Quadrupole sum rules for the m = 0 state of planar hydrogen with flux 1/4, and the bounds that they give

In atomic units and the continuum, H = −½∇² − 1/r in the plane, with an Aharonov–Bohm flux at the origin that shifts each angular momentum m to m + 1/4 (with solutions regular there), and ψ is its nodeless state with m = 0, of energy E = −8/9. The operator W = (x + iy)² raises its angular momentum by 2. Let w be the weights of the normalized Wψ on the levels of H, continuum included, and ω their energies above E, in units of 2|E|. From the sums t_k = Σw/ωᵏ, bound P = Σwω/(ω² − ν²), this channel's part of the response at the real frequency ν = 1/3; and J = Σwω/(ω² + ν²), this channel's part of the response at the imaginary frequency iν with ν = 1/4. Bounds are rounded outwards. Widths are taken from the printed bounds; other table entries, intermediate steps and diagnostics use unrounded values.

With s = 4r/3, the reduced radial function of Wψ is g = s^(11/4) e⁻ˢ, with the moments ⟨s⁻²⟩ = 16/99, ⟨s⁻¹⟩ = 4/11, ⟨s⟩ = 13/4, ⟨s²⟩ = 195/16 and ⟨s³⟩ = 3315/64. In its channel, K = (H − E)/(2|E|) acts as K sʲg = [(j + 2)sʲ⁻¹ − ½j(j + 9/2)sʲ⁻²]g. Its lowest levels are ω₁ = ½(1 − (3/11)²) = 56/121 and ω₂ = ½(1 − (1/5)²) = 12/25, and the continuum starts at ½. Since Kg = 2g/s, t₋₁ = 8/11 and t₋₂ = 64/99.

Inverse powers stay polynomial (Dalgarno–Lewis). Matching from the top power down gives K⁻¹g = (11/24 + s/3)g, K⁻²g = (11/24 + s/3 + s²/12)g and K⁻³g = (1837/3072 + 167s/384 + 25s²/192 + s³/60)g. So t₁ = 11/24 + 13/12 = 37/24, t₂ = ‖K⁻¹g‖²/‖g‖² = 121/576 + 143/144 + 65/48 = 491/192, and likewise t₃ = 6853/1536, t₄ = 33073/4096 and t₅ = 1476785/98304. All sums to t₁₈ take 30 ms in exact arithmetic. They are moments in u = 1/ω, which lies between 0 and 121/56. Gauss's rule with k free nodes matches 2k moments, and Radau's, with one more node fixed, matches 2k + 1. If a function's next derivative keeps one sign, so does the error of either.

P is the integral of v/(1 − v/9) over v = u², with weights wω whose moments are t₋₁, t₁, t₃, …; these rules are its Padé approximants. The mean is t₁/t₋₁ = 407/192, and the function is convex, so P ≥ (37/24)/(1 − 407/1728) = 2664/1321 ≈ 2.016. The variance of v is 15125/9216. All derivatives are positive, so a node at the end, 1/ω₁² = 14641/3136, gives an upper bound. It takes the share 0.20167 and leaves the rest at 1.4759, so P ≤ (8/11)(0.20167×9.7010 + 0.79833×1.7654) ≈ 2.448.
k | last sum used | Gauss | Radau | width/P
1 | t₃ | 2.01 | 2.45 | 19%
2 | t₇ | 2.345 | 2.362 | 0.72%
3 | t₁₁ | 2.35850 | 2.35910 | 0.025%
4 | t₁₅ | 2.359010 | 2.359030 | 0.00085%
The closed-form spectrum gives P = 2.35903 to six digits (uncertified).

J is the integral of v/(1 + v/16) over v = u², with weights wω whose moments are t₋₁, t₁, t₃, …; these rules are its Padé approximants. The mean is t₁/t₋₁ = 407/192, and the function is concave, so J ≤ (37/24)/(1 + 407/3072) = 4736/3479 ≈ 1.362. The odd derivatives are positive, so a node at v = 0 gives a lower bound, with no use of the gap. The other node is t₃/t₁ = 6853/2368, so J ≥ (37/24)/(1 + 6853/37888) = 175232/134223 ≈ 1.3.
k | last sum used | Radau | Gauss | width/J
1 | t₃ | 1.305 | 1.362 | 4.3%
2 | t₇ | 1.31061 | 1.31088 | 0.021%
3 | t₁₁ | 1.3106367 | 1.3106379 | 9.2×10⁻⁵%
The closed-form spectrum gives J = 1.31064 to six digits (uncertified).